A Landau-level droplet of ten bosons at L = 16 with Gaussian repulsion: bounds from smaller clusters

Ten bosons in the plane are restricted to one Landau level, with orbitals of angular momentum 0, 1, 2, … and total angular momentum L = 16, which leaves 212 states. A pair of relative angular momentum m (even) has the energy V_m = (1/2)^m, as for a Gaussian potential in the lowest level. Bound the least interaction energy E.

Bounds are rounded outwards (lower ones down, upper ones up), the certificate's constant down, and the first term of each S(x) up. Gaps come from the printed numbers.

The energy is Σ V_m n_m, where n_m ≥ 0 is the mean number of pairs with that m, so conditions on the n_m bound it from below. The m of the 45 pairs sum to 10/2 times the part of L that isn't in the centre of mass, so Σ m n_m ≤ 10·16/2 = 80, a mean m ≤ 16/9. The optimum, on the convex hull of V_m, is n₀ = 5 and n₂ = 40, with V₀ = 1 and V₂ = 0.25, so E ≥ 5·1 + 40·0.25 → 15.00.

The guiding-centre structure factor at wave number √x is a mean square. Averaged over directions, that says S(x) = 5 exp(x/2) + Σ n_m L_m(x) ≥ 0, with Laguerre's L_m. With the first term rounded up, that optimum has S(1.5) ≈ 10.59 + 5·1.000 + 40·(−0.875) ≈ −19.4. Imposing it at 19 points up to x = 5 gives 19.43, at n₀ ≈ 12.89, n₂ ≈ 24.23 and n₄ ≈ 7.89 (rounded afterwards). The rounded certificate is V_m ≥ 0.7713 − 0.1607 m + 0.2286 L_m(1.5) for m = 0, 2, …, 16, so E ≥ 45·0.7713 − 0.1607·80 − 0.2286·10.59 ≥ 19.43.

Clusters give another bound. Let e_k(M) be the least energy of k particles with angular momentum M. Any k of the ten have the same energy per pair as the whole, and a mean internal M ≤ 16(k − 1)/9, so the lower convex hull of e_k over all M ≤ 16 bounds that energy. Only M near the mean are listed, but the hull also takes in the others, bounded by diagonalization or by the hull for k − 1.
k = 3, mean M ≤ 32/9: for M = 0 to 8, e₃ ≥ 3, 3, 1.875, 1.3125, 1.3125, 1.1367, 0.5093, 0.5093, 0.4545. The one internal state at M = 3 has (3 V₀ + 9 V₂)/4. The hull rests on M = 3 and 6, so E ≥ (45/3)·[(22/27)·1.3125 + (5/27)·0.5093] ≥ 17.45.
k = 4, mean M ≤ 16/3: for M = 1 to 10, e₄ ≥ 5.9999, 4.5, 3.75, 3, 2.9999, 2.3179, 2.1029, 1.6146, 1.6146, 1.5104. The hull rests on M = 4 and 8, so E ≥ (45/6)·[(2/3)·3 + (1/3)·1.6146] ≥ 19.03.
k = 5, mean M ≤ 64/9: for M = 3 to 12, e₅ ≥ 7.1875, 6.25, 5.3125, 5.1561, 4.7401, 3.9167, 3.6847, 3.2006, 3.2006, 2.661. The hull rests on M = 5 and 8, so E ≥ (45/10)·[(8/27)·5.3125 + (19/27)·3.9167] ≥ 19.48.
k = 6, mean M ≤ 80/9: for M = 4 to 13, e₆ ≥ 10.5, 9.375, 8.25, 8.2499, 7.3168, 6.6858, 6.0822, 5.8843, 5.1822, 5.1822. The hull rests on M = 6 and 10, so E ≥ (45/15)·[(5/18)·8.25 + (13/18)·6.0822] ≥ 20.05.
k = 7, mean M ≤ 32/3: for M = 6 to 15, e₇ ≥ 13.125, 11.8125, 11.7556, 10.8848, 9.9282, 9.3921, 8.694, 8.4692, 7.6646, 7.3585. The hull rests on M = 10 and 12, so E ≥ (45/21)·[(2/3)·9.9282 + (1/3)·8.694] ≥ 20.39.
k = 8, mean M ≤ 112/9: for M = 8 to 16, e₈ ≥ 16, 15.9999, 14.91, 13.9018, 13.1549, 12.6467, 11.7302, 11.4362, 10.612. The hull rests on M = 8 and 14, so E ≥ (45/28)·[(7/27)·16 + (20/27)·11.7302] ≥ 20.63.

From above, the best single configuration, in the orbitals 1⁸ 4² (exponents are occupations), has n₀, n₂, …, n₁₄ ≈ 19.27, 16.16, 9.14, 0.16, 0.27, 0, 0, 0 and, from all its unrounded n_m, E ≤ 23.89. Diagonalization gives 15.07, 21.70, 6.51, 1.61, 0.11, 0.002, 2×10⁻⁵, 1×10⁻⁷ and E ≤ 20.93.
bound | largest matrix | E ≥ | gap/20.93 | time
pairs | 1 | 15.00 | 28% | –
pairs and S(x) | 1 | 19.43 | 7.2% | 3 ms
k = 3 | 10 | 17.45 | 17% | 10 ms
k = 4 | 23 | 19.03 | 9.1% | 10 ms
k = 5 | 47 | 19.48 | 6.9% | 10 ms
k = 6 | 110 | 20.05 | 4.2% | 20 ms
k = 7 | 164 | 20.39 | 2.6% | 30 ms
k = 8 | 186 | 20.63 | 1.4% | 30 ms

For L = 13 to 18, the best of these methods, rerun at each L, put E in [23.30, 23.66], [22.41, 22.76], [21.52, 22.01], [20.63, 20.93], [19.74, 20.30], [18.85, 19.24]. So it falls strictly on reaching L = 14, 15, 16, 17 and 18, where the lowest state can't be a centre-of-mass excitation.